Ground-state bootstrap of two planar rotors with cosine coupling

The angles φⱼ have period 2π, and nⱼ = −i ∂/∂φⱼ has no cut-off. H = n₁² + n₂² + V, with
  V = −cos φ₁ − cos φ₂ − 6 cos 2φ₁ + 4 cos(φ₁ + φ₂).
Bound the ground energy E₀ on both sides.

Bounds are rounded outwards (lower ones down, upper ones up). Gaps and growth factors come from the printed numbers.

The ground state is invariant under (φ₁, φ₂) → (−φ₁, −φ₂). For an angle θ, write i[H, θ] = 2κm with [θ, m] = i, and V′ = i[m, V]. The stationarity of m sin tθ is the recursion 2κt⟨m cos tθ m⟩ = ⟨V′ sin tθ⟩ − ½κt³⟨cos tθ⟩. For instance, at t = 1:
  θ = 2φ₁: κ = 4, m = 0.5n₁, V′ = 0.5 sin φ₁ + 6 sin 2φ₁ − 2 sin(φ₁ + φ₂)
    ⟨m cos θ m⟩ = (12 + ⟨cos φ₁⟩ − 8⟨cos 2φ₁⟩ − 4⟨cos(φ₁ − φ₂)⟩ − ⟨cos 3φ₁⟩ − 12⟨cos 4φ₁⟩ + 4⟨cos(3φ₁ + φ₂)⟩)/32
  θ = φ₁ + φ₂: κ = 2, m = 0.5n₁ + 0.5n₂, V′ = 0.5 sin φ₁ + 0.5 sin φ₂ + 6 sin 2φ₁ − 4 sin(φ₁ + φ₂)
    ⟨m cos θ m⟩ = (−8 + ⟨cos φ₁⟩ + ⟨cos φ₂⟩ − 4⟨cos(φ₁ + φ₂)⟩ + 12⟨cos(φ₁ − φ₂)⟩ − ⟨cos(2φ₁ + φ₂)⟩ − ⟨cos(φ₁ + 2φ₂)⟩ − 12⟨cos(3φ₁ + φ₂)⟩ + 8⟨cos(2φ₁ + 2φ₂)⟩)/16
  θ = φ₁: κ = 1, m = n₁, V′ = sin φ₁ + 12 sin 2φ₁ − 4 sin(φ₁ + φ₂)
    ⟨m cos θ m⟩ = 0.25 + 2.75⟨cos φ₁⟩ − ⟨cos φ₂⟩ − 0.25⟨cos 2φ₁⟩ − 3⟨cos 3φ₁⟩ + ⟨cos(2φ₁ + φ₂)⟩

For a real periodic F, H is the local energy ε = (H exp F)/exp F plus a positive form in the operators ∂ⱼ − ∂ⱼF. Take
  F = 0.1 cos φ₁ + 0.1 cos φ₂ + 0.6 cos 2φ₁ − 0.6 cos(φ₁ + φ₂)
  ∂₁F = −0.1 sin φ₁ − 1.2 sin 2φ₁ + 0.6 sin(φ₁ + φ₂)
  ∂₂F = −0.1 sin φ₂ + 0.6 sin(φ₁ + φ₂)
  ε = −1.09 − 0.96 cos φ₁ − 0.84 cos φ₂ − 3.595 cos 2φ₁ + 2.8 cos(φ₁ + φ₂) + 0.72 cos(φ₁ − φ₂) + 0.005 cos 2φ₂ + 0.12 cos 3φ₁ − 0.06 cos(2φ₁ + φ₂) − 0.06 cos(φ₁ + 2φ₂) + 0.72 cos 4φ₁ − 0.72 cos(3φ₁ + φ₂) + 0.36 cos(2φ₁ + 2φ₂)
A sum of squares proves ε ≥ −6.5, so E₀ ≥ −6.5. With more harmonics,
  F = 0.1 cos φ₁ + 0.05 cos φ₂ + 0.77 cos 2φ₁ − 0.75 cos(φ₁ + φ₂) − 0.23 cos(φ₁ − φ₂) − 0.03 cos 4φ₁ + 0.03 cos(3φ₁ + φ₂)
  ε = −1.81915 − 1.005 cos φ₁ − 0.852 cos φ₂ − 2.6402 cos 2φ₁ + 2.7156 cos(φ₁ + φ₂) + 0.7058 cos(φ₁ − φ₂) + 0.00125 cos 2φ₂ + 0.1645 cos 3φ₁ − 0.084 cos(2φ₁ + φ₂) − 0.023 cos(2φ₁ − φ₂) − 0.0375 cos(φ₁ + 2φ₂) − 0.0115 cos(φ₁ − 2φ₂) + 0.692 cos 4φ₁ − 0.8826 cos(3φ₁ + φ₂) − 0.4442 cos(3φ₁ − φ₂) + 0.5763 cos(2φ₁ + 2φ₂) + 0.0529 cos(2φ₁ − 2φ₂) − 0.012 cos 5φ₁ + 0.009 cos(4φ₁ + φ₂) + 0.0015 cos(3φ₁ + 2φ₂) − 0.1848 cos 6φ₁ + 0.2286 cos(5φ₁ + φ₂) + 0.0276 cos(5φ₁ − φ₂) − 0.09 cos(4φ₁ + 2φ₂) + 0.0072 cos 8φ₁ − 0.0108 cos(7φ₁ + φ₂) + 0.0045 cos(6φ₁ + 2φ₂)
Now ε ≥ −5.81, so E₀ ≥ −5.81.

At level L, an operator O combines products of up to L of V's exponentials, and of up to L − 1 with one nⱼ. Every state has ⟨O†O⟩ ≥ 0, and the ground state is stationary and has ⟨O†[H, O]⟩ ≥ 0 too. The least and greatest ⟨H⟩ that they allow bound E₀, by exactly checked semidefinite duals. The gap is from the lower bound to the best trial energy, relative to the zero-point energy, E₀ − min V ≈ 4.59.

L | operators | lower, from ⟨O†O⟩ alone | lower | upper | gap | seconds
1 | 11 | −5.95 | −5.83 | none | 0.092 | 0.08
2 | 45 | −5.432 | −5.4131 | −4.40 | 0.0011 | 0.8
3 | 109 | −5.4106 | −5.408196 | −5.13 | 5.0×10⁻⁶ | 18

Trial states give E₀ ≤ −5.326 (a product state) and E₀ ≤ −5.408173 (all |nⱼ| ≤ 15). With constraints left out at level 2:

restriction | lower | distance from the best trial energy grows by
only multiples of one term's angle | −5.420 | ×2.4
⟨O†[H, O]⟩ ≥ 0 only at level 1, stationarity kept | −5.427 | ×3.8
no product of two exponentials | −5.457 | ×9.9
no new operator uses φ₁ | −5.4178 | ×2.0
no new operator uses φ₂ | −5.4179 | ×2.0

The constraints bound other means too. The last two columns are uncertified.

mean of | certified at level 2, with ⟨H⟩ ≤ the trial energy | an optimum of ⟨O†O⟩ ≥ 0 at level 1 | product state
cos(φ₁ + φ₂) | [−0.7559, −0.7464] | −0.76 | −0.72
cos φ₁ | [0.81, 0.93] | 0.71 | 0.93
cos φ₂ | [−0.771, −0.673] | −0.59 | −0.78
cos 2φ₁ | [0.7225, 0.7261] | 0.73 | 0.74
n₁² | [1.595, 1.613] | 1.23 | 1.63
n₁n₂ | [0.1741, 0.1839] | 0.15 | 0 within 10⁻⁴
n₂² | [0.478, 0.506] | 0.38 | 0.51

The mean of −cos φ₂ is provably positive, so that term is frustrated. Second-order perturbation theory gives −9.50, which is provably too low. The harmonic approximation min V + ½Σω, with min V ≈ −10 and ω ≈ 2.19, 7.69, gives −5.06, which is provably too high.